Extinction rate of an epidemic with a latent stage

Each site of an infinite chain is empty (0) or holds a particle (exposed, E, or infectious, I). Strings of adjacent sites change as follows:
I → 0 at rate 1
E → I at rate 0.25
I0 → IE and 0I → EI at rate 1 each
E → 0 at rate 1.5
IE → II and EI → II at rate 0.75 each
Bound the gap α above the empty state: the supremum of the rates at which the mean particle number decays exponentially from every finite start.

Bounds are rounded outwards (lower ones down, upper ones up). Percentages come from the printed bounds.

Let [w] count the occurrences of a pattern w, with * for any site, and let a prime denote the expected rate of change. Empty sites can be eliminated, as in [E0] = [E] − [EE] − [EI]. Then
[E]′ = −1.75[E] + 2[I] − 1.75[EI] − 1.75[IE] − 2[II]
[I]′ = 0.25[E] − [I] + 0.75[EI] + 0.75[IE]
[II]′ = [EI] + [IE] − 2[II] + 1.5[IEI]

Lower bounds. These equations need not close. It is enough to find a combination F, at least a multiple of the particle number, with F′ ≤ −γF in every finite configuration; then α ≥ γ.
- F = 7[E] + 20[I] has F′ = −7.25[E] − 6[I] + 2.75[EI] + 2.75[IE] − 14[II]. On the configurations E, I, EE, EI, IE, II, −F′/F is 1.04, 0.30, 1.04, 0.39, 0.39, 0.65. In general −F′ − 0.28F = 0.19[I] + 2.75[0E] + 0.21[0I] + 2.54[E0] + 5.29[EE] + 14.21[II] ≥ 0, so α ≥ 0.28.
- F = 7[E] + 30[I] − 9[II] = 7[E] + 21[I] + 9[0I] + 9[EI] has F′ = −4.75[E] − 16[I] + 1.25[EI] + 1.25[IE] + 4[II] − 13.5[IEI]. On the configurations E, I, EE, EI, IE, II, −F′/F is 0.68, 0.53, 0.68, 0.53, 0.53, 0.55. In general −F′ − 0.52F = 0.12[0E] + 0.26[0I] + 0.12[EE] + 0.14[I0] + 1.08[II] + 0.99[0E0] + 0.99[0EE] + 0.99[EE0] + 0.99[EEE] + 12.51[IEI] ≥ 0, so α ≥ 0.52.

Upper bounds. Ending the process once its particles span more than 2 sites only speeds the decay. The shapes E, I, EE, EI, IE, II then have the generator G = [[−1.75,0.25,0,0,0,0], [0,−3,0,1,1,0], [3,0,−3.5,0.25,0.25,0], [1,1.5,0,−4.5,0,1], [1,1.5,0,0,−4.5,1], [0,2,0,0,0,−4]]. The vector f = (12, 22, 20, 19, 19, 16) has −Gf = (15.5, 28, 24.5, 24.5, 24.5, 20) ≤ 1.30f, so α ≤ 1.30. Widths 1, 2, 3, 5, 7 with f optimized give 1.75, 1.29, 0.811, 0.586, 0.5556 (the last in 2 s).

An F with F′ ≥ −γF likewise gives α ≤ γ. Linear programs over the patterns up to each length, verified in integers, give:
length | α ≥ | α ≤ | seconds
1 | 0.293 | 1.00 | 0.2
2 | 0.538 | 0.633 | 0.2
3 | 0.5502 | 0.575 | 0.3
4 | 0.5507 | 0.5587 | 0.8
5 | 0.5507 | 0.5536 | 12

So 0.5507 ≤ α ≤ 0.5536, a width of 0.52% of the upper bound. Counts of single sites reach 53% of the upper bound.